A static Holstein distortion of the extended Hubbard model on a chain with hexagons and four sites per cell at n = 1/2

Spin-½ electrons move on an infinite one-dimensional lattice with sites A, B, C and D in each cell. Each cell's bonds, with the far end's cell offset in brackets, are of four types:
  α: A–B
  β: B–D, C–A(1)
  γ: C–D
  δ: D–C(1)
Coordination numbers are 2 for A and B, and 3 for C and D.

  H = Σ_bonds [−t T_ij + V n_i n_j] + Σ_sites U d_i,

with T_ij = Σ_σ (c†_iσ c_jσ + h.c.), n_i = n_i↑ + n_i↓ and d_i = n_i↑ n_i↓. Here t = 1, V = −0.5 and U = 10. There are n = 1/2 electrons per site, or 2 per cell, and e is the ground-state energy per site. A static distortion adds u n_i to H on C, and subtracts it on D, at an elastic cost Ku² per site, with |u| ≤ 4. For which K does the minimum of Φ = e(u) + Ku² provably lie at u ≠ 0, and where?

Bounds on e, Φ and |u| are rounded outwards (lower ones down, upper ones up), and the limits on K down. Gaps come from the printed numbers.

Lower bounds come from Anderson's argument. In a symmetry-averaged state equivalent terms have equal means, so one cell of H − μ Σ n_i has the same mean as any cluster operator h with the same total coefficient for each type of term. That mean is at least the lowest level of h over all particle numbers, or the sum of these if several clusters share h. The equivalent sites are A ~ B and C ~ D. At u ≠ 0 only the symmetries that keep the distortion count, so some types split. The coefficients are optimized on the sites C0 A1 B1 D1 (I) and B0 C0 D0 C1 (II), and then on B0 C0 D0 A1 B1 C1 D1 and C0 D0 A1 B1 C1 D1 A2, in 5 s a point. Sites are named by position, so B1 is site B of cell 1. Upper bounds are from matrix-product states of bond dimension up to 56. The gap between the two is given relative to the energy 0.728 that the undistorted trial state gains over uncorrelated sites, filled at random so as to minimize just the on-site terms. At u = 0 these have energy −0.156.

At u = 0, with sites numbered from 1 as listed, the coefficients on four sites, at μ = −0.66, round to
  h on I = −T_23 − 1.04(T_12 + T_34)/2 + 15.26(d_2 + d_3)/2 + 2.83(d_1 + d_4)/2 − 0.5 n_2 n_3 − 0.69(n_1 n_2 + n_3 n_4)/2 + 1.44(n_2 + n_3)/2 + 0.25(n_1 + n_4)/2.
  h on II = −0.96 T_13 − T_23 − T_34 + 4.74 d_1 + 3.15 d_2 + 10.86 d_3 + 3.16 d_4 − 0.31 n_1 n_3 − 0.5 n_2 n_3 − 0.5 n_3 n_4 − 0.12 n_1 + 1.07 n_3.
With 0, 1, 2, … electrons the lowest levels are about 0.00, −0.64, −0.949, −0.929, −0.46, 0.90, 2.34, 9.01, 16.71 on I; 0.00, −1.28, −2.085, −2.086, −1.59, 0.93, 4.06, 8.84, 18.57 on II. The proved minima give e ≥ [−0.9491 − 2.0861 − 0.66 × 2]/4 ≥ −1.089.

At u = 2, the coefficients on four sites, at μ = −1.38, round to
  h on I = −T_23 − 0.25 T_34 − T_12 + 10 d_2 + 4.75 d_3 + 2.48 d_1 + 0.13 d_4 − 0.5 n_2 n_3 − 0.65 n_3 n_4 − 0.5 n_1 n_2 + 0.71 n_1 + 0.28 n_4 + 1.38 n_2 + 1.03 n_3.
  h on II = −0.75 T_13 − T_23 − T_34 + 5.25 d_1 + 3.76 d_2 + 3.76 d_4 + 9.87 d_3 + 0.15 n_1 n_3 − 0.5 n_2 n_3 − 0.5 n_3 n_4 + 1.33 n_2 + 1.34 n_4 − 0.9 n_3 + 0.35 n_1.
The levels are about 0.00, −0.35, −0.398, −0.381, −0.393, 0.49, 3.37, 7.88, 17.56 on I; 0.00, −1.800, −1.799, −0.93, 0.35, 4.61, 9.46, 15.44, 23.48 on II. The proved minima give e ≥ [−0.3981 − 1.7997 − 1.38 × 2]/4 ≥ −1.240.

The table's other lower bounds, including all those on 7 sites, come from separate certificates that are not shown. Unless stated otherwise, what follows uses the better lower bound in each row.
u | lower bound, 4 sites | lower bound, 7 sites | upper bound | gap
0 | −1.089 | −0.959 | −0.884 | 10%
0.25 | −1.101 | −0.962 | – | –
0.5 | −1.110 | −0.971 | −0.898 | 10%
1 | −1.139 | −1.007 | −0.939 | 9.3%
1.5 | −1.183 | −1.064 | −1.003 | 8.4%
2 | −1.240 | −1.139 | −1.083 | 7.7%
2.5 | −1.311 | −1.226 | −1.176 | 6.9%
3 | −1.395 | −1.322 | −1.277 | 6.2%
4 | −1.591 | −1.533 | – | –

The lattice distorts if some trial state has Φ below the lower bound at u = 0:
  u = 0.5: −0.898 is too high
  u = 1: −0.939 is too high
  u = 1.5: (−0.959 + 1.003)/1.5² proves it for K < 0.019
  u = 2: (−0.959 + 1.083)/2² proves it for K < 0.031
  u = 2.5: (−0.959 + 1.176)/2.5² proves it for K < 0.034
  u = 3: (−0.959 + 1.277)/3² proves it for K < 0.035
So u ≠ 0 for every K < 0.035. The bound from four sites would reach K < 0.020. If the trial energy at u = 0 were exact, the limit would be 0.056.

A symmetry reverses u, and e is concave in u since H is linear in it. So between grid points e lies above the chords of the lower bounds. At K = 0.028 the best trial state has Φ ≤ −1.277 + 0.028 × 3² ≤ −1.025.
range of u | slope of the chord | Φ is at least | verdict
0 to 0.25 | −0.012 | −0.961 | excluded
0.25 to 0.5 | −0.036 | −0.964 | excluded
0.5 to 1 | −0.072 | −0.979 | excluded
1 to 1.5 | −0.114 | −1.001 | excluded
1.5 to 2 | −0.15 | −1.027 | possible
2 to 2.5 | −0.174 | −1.051 | possible
2.5 to 3 | −0.192 | −1.070 | possible
3 to 4 | −0.211 | −1.087 | possible
Solving for the crossings, and rounding outwards, leaves 1.94 ≤ |u| ≤ 4.

At K = 0.019, u = 3 gives Φ ≤ −1.106, which leaves 2.48 ≤ |u| ≤ 4. At K = 0.06, u = 0 gives Φ ≤ −0.884, which leaves |u| ≤ 2.2. At K = 0.2, u = 0 gives Φ ≤ −0.884, which leaves |u| ≤ 0.72.